Counting the bound states of the well (e^(−r) − e^(−2r))/r

In the continuum in three dimensions, H = −∇² + V(r) (ħ = 1, mass ½), with V(r) = −400(e^(−r) − e^(−2r))/r. For E = 0, −30 and −90, limit the number N(ℓ) of levels below E with angular momentum ℓ, and the total Σ(2ℓ + 1)N(ℓ).

Limits and their constants are rounded outwards to the digits shown (lower ones down, upper ones up), before being turned into whole counts. The tables' limits and the percentages come from the printed numbers.

In t = ln r, N(ℓ) counts the levels of −d²/dt² − q below −λ², where λ = ℓ + ½ and q = r²(E − V). At E = 0, q = 400r(1 − e^(−r))e^(−r), which peaks at r ≈ 1.4. As q ≤ 104.14 ≤ 10.5², only ℓ ≤ 9 can count (Hardy). Each nodal interval needs its own share of ∫q₊^p dt, where q₊ = max(q, 0) (Bargmann for p = 1, otherwise Glaser–Martin–Grosse–Thirring):
∫q₊ dt = 200, times 1/2, gives N ≤ 100.0/λ
∫q₊² dt = 130000/9 ≈ 14444, times 3/16, gives N ≤ 2709/λ³
∫q₊⁴ dt ≈ 1.0968×10⁸, times 945/8192, gives N ≤ 12660000/λ⁷
∫√q₊ dt ≈ 28.770, times 2/π, gives N ≤ 18.32, as V is monotonic (Calogero–Cohn)
Solvable wells in t, with y ∝ r^b, give both limits. Pöschl and Teller's c + Ay/(1 + y)² has ⌈(√(A + b²/4) − 2√(λ² − c))/b − ½⌉ levels. A negative count means none. Interval arithmetic proves:
(a) Aimed at ℓ = 6, y = (r/1.4)^(5/4) allows q ≥ −128.07 + 920y/(1 + y)², so N ≥ ⌈23.770 − 8√(λ² + 128.07)/5⌉.
(b) Aimed at ℓ = 0, y = (r/1.1)² allows q ≥ −6.03 + 364y/(1 + y)², so N ≥ ⌈9.052 − √(λ² + 6.03)⌉.
(c) Aimed at ℓ = 6, y = (r/1.4)² allows q ≤ 9.24 + 384y/(1 + y)², so N ≤ ⌈9.311 − √(λ² − 9.24)⌉ for λ² > 9.24.
(d) Aimed at ℓ = 0, y = (r/1.2)² allows q ≤ 0.03 + 520y/(1 + y)², so N ≤ ⌈10.913 − √(λ² − 0.03)⌉.
The table has the three integral limits that depend on λ, which are to be rounded down, and the lettered ones, which are to be rounded up. Then come the range that all the limits prove, Calogero and Cohn's included, and the true N from a validated node count.
ℓ | p=1 | p=2 | p=4 | (a) | (b) | (c) | (d) | proved | N
0 | 200 | 21700 | 1630000000 | 5.64 | 6.54 | none | 10.45 | 7–11 | 9
1 | 66.7 | 803 | 741000 | 5.50 | 6.17 | none | 9.43 | 7–10 | 8
2 | 40.0 | 174 | 20800 | 5.22 | 5.54 | none | 8.42 | 6–9 | 7
3 | 28.6 | 63.2 | 1970 | 4.81 | 4.77 | 7.58 | 7.42 | 5–8 | 7
4 | 22.3 | 29.8 | 339 | 4.28 | 3.92 | 5.993 | 6.42 | 5–6 | 6
5 | 18.2 | 16.3 | 83.2 | 3.63 | 3.02 | 4.73 | 5.42 | 4–5 | 5
6 | 15.4 | 9.87 | 25.9 | 2.88 | 2.10 | 3.57 | 4.42 | 3–4 | 4
7 | 13.4 | 6.43 | 9.49 | 2.04 | 1.16 | 2.46 | 3.42 | 3 | 3
8 | 11.8 | 4.42 | 3.95 | 1.12 | 0.20 | 1.38 | 2.42 | 2 | 2
9 | 10.6 | 3.16 | 1.82 | 0.12 | −0.77 | 0.32 | 1.42 | 1 | 1
The total, 376, is bracketed by 7 + 21 + 30 + 35 + 45 + 44 + 39 + 45 + 34 + 19 = 319 and 11 + 30 + 45 + 56 + 54 + 55 + 52 + 45 + 34 + 19 = 401. For ℓ ≤ 9, Bargmann alone allows 1957, and all the integrals 903. Numerically, as λ rises from ½, N drops at λ ≈ 1.047, 2.321, 3.502, 4.624, 5.701, 6.745, 7.762, 8.756 and 9.732. These have Σλ ≈ 50.190 and Σλ³ ≈ 2708.3, which are 50% and 99.97% of their Lieb–Thirring limits, 100.0 and 2709.

At E = −30, q = 10r(−3r + 40e^(−r) − 40e^(−2r)), which peaks at r ≈ 0.97 and vanishes at 1.82. As q ≤ 63.11 ≤ 8.5², only ℓ ≤ 7 can count. The integrals are about 90.755, 3998.7, 1.1225×10⁷ and 16.776, so N ≤ 45.38/λ, 749.8/λ³, 1295000/λ⁷ and 10.68.
Morse's c + A(2y − y²) has ⌈(√A − √(λ² − c))/|b| − ½⌉ levels.
(a) Aimed at ℓ = 5, y = r/0.97 allows q ≥ −32.58 + 95(2y − y²), so N ≥ ⌈9.246 − √(λ² + 32.58)⌉.
(b) Aimed at ℓ = 0, y = r^(3/2) allows q ≥ −0.78 + 63(2y − y²), so N ≥ ⌈4.791 − 2√(λ² + 0.78)/3⌉.
(c) Aimed at ℓ = 5, y = (r/0.9)³ allows q ≤ 15.49 + 204y/(1 + y)², so N ≤ ⌈4.288 − 2√(λ² − 15.49)/3⌉ for λ² > 15.49.
(d) Aimed at ℓ = 0, y = (r/0.9)² allows q ≤ 0.09 + 256y/(1 + y)², so N ≤ ⌈7.516 − √(λ² − 0.09)⌉.
ℓ | p=1 | p=2 | p=4 | (a) | (b) | (c) | (d) | proved | N
0 | 90.8 | 6000 | 166000000 | 3.51 | 4.11 | none | 7.12 | 5–8 | 5
1 | 30.3 | 223 | 75800 | 3.34 | 3.63 | none | 6.05 | 4–7 | 5
2 | 18.2 | 47.99 | 2130 | 3.01 | 3.02 | none | 5.04 | 4–6 | 4
3 | 12.97 | 17.5 | 202 | 2.55 | 2.38 | none | 4.03 | 3–5 | 3
4 | 10.1 | 8.23 | 34.7 | 1.97 | 1.73 | 2.84 | 3.03 | 2–3 | 3
5 | 8.26 | 4.51 | 8.51 | 1.31 | 1.07 | 1.73 | 2.03 | 2 | 2
6 | 6.99 | 2.74 | 2.65 | 0.59 | 0.41 | 0.84 | 1.03 | 1 | 1
7 | 6.06 | 1.78 | 0.98 | −0.18 | −0.25 | 0.04 | 0.03 | 0 | 0
The total, 123, is bracketed by 5 + 12 + 20 + 21 + 18 + 22 + 13 = 111 and 8 + 21 + 30 + 35 + 27 + 22 + 13 = 156.

At E = −90, q = 10r(−9r + 40e^(−r) − 40e^(−2r)), which peaks at r ≈ 0.61 and vanishes at 1.02. As q ≤ 27.06 ≤ 5.5², only ℓ ≤ 4 can count. The integrals are about 34.950, 650.75, 332780 and 10.0687, so N ≤ 17.48/λ, 122.1/λ³, 38390/λ⁷ and 6.41.
(a) Aimed at ℓ = 3, y = (r/0.61)^(5/4) allows q ≥ −7.37 + 34(2y − y²), so N ≥ ⌈4.164 − 4√(λ² + 7.37)/5⌉.
(b) Aimed at ℓ = 0, y = (r/0.61)^(3/2) allows q ≥ −1.02 + 27(2y − y²), so N ≥ ⌈2.964 − 2√(λ² + 1.02)/3⌉.
(c) Aimed at ℓ = 3, y = (r/0.55)⁴ allows q ≤ 8.2 + 92y/(1 + y)², so N ≤ ⌈1.950 − √(λ² − 8.2)/2⌉ for λ² > 8.2.
(d) Aimed at ℓ = 0, y = (r/0.46)^(5/2) allows q ≤ 0.17 + 140y/(1 + y)², so N ≤ ⌈4.260 − 4√(λ² − 0.17)/5⌉.
ℓ | p=1 | p=2 | p=4 | (a) | (b) | (c) | (d) | proved | N
0 | 34.96 | 977 | 4920000 | 1.95 | 2.21 | none | 4.04 | 3–5 | 3
1 | 11.7 | 36.2 | 2250 | 1.68 | 1.75 | none | 3.11 | 2–4 | 2
2 | 6.992 | 7.82 | 62.9 | 1.21 | 1.16 | none | 2.29 | 2–3 | 2
3 | 4.995 | 2.85 | 5.97 | 0.62 | 0.53 | 0.95 | 1.48 | 1 | 1
4 | 3.89 | 1.34 | 1.03 | −0.05 | −0.12 | 0.22 | 0.68 | 0–1 | 0
The total, 26, is bracketed by 3 + 6 + 10 + 7 = 26 and 5 + 12 + 15 + 7 + 9 = 48.